Density-matrix bounds for chloroallene (H₂CCCHCl) as it twists about C1–C3, (6e, 6o)

The model geometry is Cs, with these bond lengths in Å: C1–C2 1.29; C2–C3 1.29; C3–Cl 1.75; C1–H1, C1–H2 1.08; C3–H3 1.07. Angles: C1–C2–C3 180°, Cl–C3–C2 122°, H1–C1–C2 122°, H3–C3–C2 125°. Dihedrals: H1–C1–C3–Cl −90°, H3–C3–C1–H1 90°. From there the two halves turn rigidly about C1–C3, until the dihedral H1–C1–C3–Cl is θ = 0°, 20°, 40°, 55°, 70°, 80° and 90°. At each point H is the Coulomb Hamiltonian of 6 electrons in the 6 natural orbitals of a singlet CASSCF/6-31G solution, with 16 inner orbitals kept full. This finite model is defined by its integrals in double precision, and its lower bounds say nothing about the continuum.

Orbitals at 90° (main atomic weights):
1: σ(C1–C2); C2 2p 28%, C1 2s 24%, C1 2p 23%
2: σ(C1–H1); C1 2p 51%, H1 1s 35%
3: π(C1–C2); C1 2p 50%, C2 2p 47%
4: π*(C1–C2); C1 2p 49%, C2 2p 47%
5: σ*(C1–H1); H1 1s 46%, C1 2s 30%
6: σ*(C1–C2); C1 2p 38%, C2 2s 30%

E(θ) is H's lowest singlet eigenvalue, in millihartree (mEh) from −574.691 hartree. The correlation energy will mean its depth below the restricted Hartree–Fock solution of H that is reached from Φ, the closed-shell determinant of these orbitals with most weight in that state. How do the lower bounds hold up along this path, and do MP2 or coupled cluster fall below them?

Energy bounds are rounded outwards (lower ones down, upper ones up), and MP2, CCSD and CCSD(T) energies towards E. The bounds' gaps, and the percentages that follow, come from the printed numbers.

⟨H⟩ is linear in the one- and two-electron density matrices (the moments), so its minimum under conditions that every state obeys is a lower bound, here certified in interval arithmetic. The minimizing moments are called the optimum. With annihilators a, occupations n = a†a and their total N, ⟨B†B⟩ ≥ 0 for any linear combination B of monomials aa (D), a†a† (Q) or a†a (G). For aaa (T1) or a†aa (T2), the three-electron terms cancel in ⟨B†B + BB†⟩ ≥ 0. The moments are spin-invariant, and obey the sum rules ⟨X(N − 6)⟩ = ⟨XS_z⟩ = 0 for X = 1 or a†a.

Full CI gives the trial state Ψ, which is numerically exact, so the gaps below are the lower bounds' own slack.
θ | natural occupations | weight of Φ | correlation energy | E ≤
0° | 1.98 1.98 1.84 0.16 0.02 0.02 | 0.90 | 83.3 | 43.730
20° | 1.98 1.98 1.90 0.10 0.02 0.02 | 0.93 | 78.9 | −1.538
40° | 1.98 1.98 1.92 0.08 0.02 0.02 | 0.94 | 76.7 | −36.906
55° | 1.98 1.98 1.92 0.08 0.02 0.02 | 0.95 | 75.7 | −56.040
70° | 1.98 1.98 1.93 0.07 0.02 0.02 | 0.95 | 75.0 | −68.532
80° | 1.98 1.98 1.93 0.07 0.02 0.02 | 0.95 | 74.8 | −73.096
90° | 1.98 1.98 1.93 0.07 0.02 0.02 | 0.95 | 74.7 | −74.620

Lower bounds, with each gap as a share of the correlation energy:
θ | DQ | DQG | DQG+T1 | DQG+T1+T2
0° | −118.7 (195%) | 37.78 (7.1%) | 42.688 (1.3%) | 43.628 (0.12%)
20° | −177.0 (222%) | −6.84 (6.7%) | −2.533 (1.3%) | −1.652 (0.14%)
40° | −217.8 (236%) | −41.95 (6.6%) | −37.883 (1.3%) | −37.025 (0.16%)
55° | −239.1 (242%) | −60.98 (6.5%) | −57.007 (1.3%) | −56.160 (0.16%)
70° | −252.7 (246%) | −73.40 (6.5%) | −69.492 (1.3%) | −68.653 (0.16%)
80° | −257.7 (247%) | −77.94 (6.5%) | −74.053 (1.3%) | −73.217 (0.16%)
90° | −259.4 (247%) | −79.46 (6.5%) | −75.576 (1.3%) | −74.741 (0.16%)
mean seconds | 0.09 | 0.2 | 0.3 | 2.0

Next is the DQG optimum, uncertified. An eigenvalue is the least value of a condition's mean square over B with coefficients of norm 1 (– if above −10⁻⁵).
θ | DQG gap | largest difference from Ψ's occupations | T1 eigenvalue | T2 eigenvalue | gap closed by T1
0° | 5.95 | 0.013 | −0.0038 | −0.0060 | 82%
20° | 5.302 | 0.0089 | −0.0035 | −0.0054 | 81%
40° | 5.044 | 0.0074 | −0.0034 | −0.0051 | 81%
55° | 4.94 | 0.0068 | −0.0033 | −0.0051 | 80%
70° | 4.868 | 0.0065 | −0.0033 | −0.0051 | 80%
80° | 4.844 | 0.0064 | −0.0033 | −0.0051 | 80%
90° | 4.84 | 0.0063 | −0.0033 | −0.0051 | 80%

At 0°, where the DQG gap is largest in mEh, Ψ has the leading weights |222000⟩ 0.902, |220200⟩ 0.074, |121101⟩ 0.0054 (digits are occupations of that point's natural orbitals, in order). The DQG optimum violates T2, for example on orbitals 1 [σ(C1–C2)], 2 [σ(C1–H1)], 4 [π*(C1–C2)] and 5 [σ*(C1–H1)]. Take B₁ = a†₂↓a₅↑a₄↑, B₂ = a†₄↓a₅↑a₁↑ and B₃ = a†₄↓a₅↑a₂↑ (braces are anticommutators).
rounded mean of | Ψ | DQG
{B₁†, B₁} = (1−n₂↓)n₄↑n₅↑ + n₂↓(1−n₄↑)(1−n₅↑) = n₂↓ − n₂↓n₄↑ − n₂↓n₅↑ + n₄↑n₅↑ | 0.9076 | 0.9044
{B₂†, B₂} = n₁↑(1−n₄↓)n₅↑ + (1−n₁↑)n₄↓(1−n₅↑) | 0.0086 | 0.0077
{B₃†, B₃} = n₂↑(1−n₄↓)n₅↑ + (1−n₂↑)n₄↓(1−n₅↑) | 0.0021 | 0.0010
{B₁†, B₂} = −[n₅↑ + (1−n₅↑)]a†₄↑a†₄↓a₂↓a₁↑ = −a†₄↑a†₄↓a₂↓a₁↑ | −0.0001 | 0.0068
{B₁†, B₃} = −[n₅↑ + (1−n₅↑)]a†₄↑a†₄↓a₂↓a₂↑ = −a†₄↑a†₄↓a₂↓a₂↑ | 0.0185 | 0.0287
{B₂†, B₃} = [(1−n₄↓)n₅↑ − n₄↓(1−n₅↑)]a†₁↑a₂↑ = −(n₄↓ − n₅↑)a†₁↑a₂↑ | −0.0027 | −0.0026
For B = B₁ − 6B₂ − 19B₃, the last column gives ⟨B†B + BB†⟩ = 0.9044 + 36×0.0077 + 361×0.0010 − 12×0.0068 − 38×0.0287 − 228×0.0026 = −0.2224, against 0.6579 in Ψ. Alone, this 3×3 block gives E ≥ 37.81, closing 0.5% of the gap.

That optimum also violates T1, for example on orbitals 2 [σ(C1–H1)], 3 [π(C1–C2)] and 4 [π*(C1–C2)]. Take B₁ = a₃↑a₂↓a₂↑ and B₂ = a₄↓a₄↑a₃↑.
rounded mean of | Ψ | DQG
{B₁†, B₁} = n₂↑n₂↓n₃↑ + (1−n₂↑)(1−n₂↓)(1−n₃↑) = 1 − n₂↑ − n₂↓ − n₃↑ + n₂↑n₂↓ + n₂↑n₃↑ + n₂↓n₃↑ | 0.9084 | 0.9059
{B₂†, B₂} = n₃↑n₄↑n₄↓ + (1−n₃↑)(1−n₄↑)(1−n₄↓) | 0.0010 | 0.0003
{B₁†, B₂} = [n₃↑ + (1−n₃↑)]a†₂↑a†₂↓a₄↓a₄↑ = a†₂↑a†₂↓a₄↓a₄↑ | −0.0185 | −0.0287
In the last column the cross term's size exceeds the Cauchy–Schwarz limit √(0.9059×0.0003) = 0.0165. For B = B₁ + 21B₂, ⟨B†B + BB†⟩ = 0.9059 + 441×0.0003 − 42×0.0287 = −0.1672, against 0.5724 in Ψ. Alone, this 2×2 block gains next to nothing.

At 90°, Ψ has the leading weights |222000⟩ 0.948, |220200⟩ 0.029, |121101⟩ 0.0042. The DQG optimum violates T1, for example on orbitals 2 [σ(C1–H1)], 5 [σ*(C1–H1)] and 6 [σ*(C1–C2)]. Take B₁ = a₆↓a₆↑a₂↑ and B₂ = a₆↑a₅↓a₂↑.
rounded mean of | Ψ | DQG
{B₁†, B₁} = n₂↑n₆↑n₆↓ + (1−n₂↑)(1−n₆↑)(1−n₆↓) = 1 − n₂↑ − n₆↑ − n₆↓ + n₂↑n₆↑ + n₂↑n₆↓ + n₆↑n₆↓ | 0.0064 | 0.0051
{B₂†, B₂} = n₂↑n₅↓n₆↑ + (1−n₂↑)(1−n₅↓)(1−n₆↑) | 0.0015 | 0.0005
{B₁†, B₂} = −[n₂↑n₆↑ − (1−n₂↑)(1−n₆↑)]a†₆↓a₅↓ = (1 − n₂↑ − n₆↑)a†₆↓a₅↓ | 0.0027 | 0.0029
In the last column the cross term's size exceeds the Cauchy–Schwarz limit √(0.0051×0.0005) = 0.0016. For B = B₁ − 2B₂, ⟨B†B + BB†⟩ = 0.0051 + 4×0.0005 − 4×0.0029 = −0.0045, against 0.0016 in Ψ. Alone, this 2×2 block gives E ≥ −79.41, closing 1.0% of the gap.

That optimum also violates T2, for example on orbitals 4 [π*(C1–C2)], 5 [σ*(C1–H1)] and 6 [σ*(C1–C2)]. Take B₁ = a†₅↓a₆↑a₄↑ and B₂ = a†₅↓a₅↑a₄↑.
rounded mean of | Ψ | DQG
{B₁†, B₁} = n₄↑(1−n₅↓)n₆↑ + (1−n₄↑)n₅↓(1−n₆↑) = n₅↓ − n₄↑n₅↓ + n₄↑n₆↑ − n₅↓n₆↑ | 0.0073 | 0.0038
{B₂†, B₂} = n₄↑n₅↑(1−n₅↓) + (1−n₄↑)(1−n₅↑)n₅↓ | 0.0017 | 0.0001
{B₁†, B₂} = [n₄↑(1−n₅↓) − (1−n₄↑)n₅↓]a†₆↑a₅↑ = (n₄↑ − n₅↓)a†₆↑a₅↑ | −0.0020 | −0.0024
In the last column the cross term's size exceeds the Cauchy–Schwarz limit √(0.0038×0.0001) = 0.0006. For B = B₁ + 2B₂, ⟨B†B + BB†⟩ = 0.0038 + 4×0.0001 − 4×0.0024 = −0.0054, against 0.0061 in Ψ. Alone, this 2×2 block gives E ≥ −79.44, closing 0.4% of the gap.

MP2, CCSD (iterated from the CISD amplitudes) and CCSD(T) are floating-point values for the same H, on the restricted Hartree–Fock solution that Φ relaxes to.
θ | HOMO–LUMO gap (hartree) | MP2 | CCSD | CCSD(T)
0° | 0.48 | 71.5 | 44.09 | 43.95
20° | 0.58 | 20.3 | −1.24 | −1.33
40° | 0.63 | −17.2 | −36.63 | −36.710
55° | 0.66 | −37.2 | −55.76 | −55.850
70° | 0.67 | −50.2 | −68.26 | −68.346
80° | 0.68 | −55.0 | −72.82 | −72.911
90° | 0.68 | −56.6 | −74.35 | −74.435
All the values shown lie above the upper bounds, and so above E.

One point's lower bound and another's upper bound enclose E(0°) − E(90°), which the trial energies put at 118.35.
conditions | at least | at most | width over that
DQG | 37.78 − (−74.620) = 112.4 | 43.730 − (−79.46) = 123.19 | 9.1%
DQG+T1 | 42.688 − (−74.620) = 117.308 | 43.730 − (−75.576) = 119.306 | 1.7%
DQG+T1+T2 | 43.628 − (−74.620) = 118.248 | 43.730 − (−74.741) = 118.471 | 0.19%
DQG+T1 proves that 90° is the lowest of these points in this orbital space, whereas DQG cannot rule out 80°.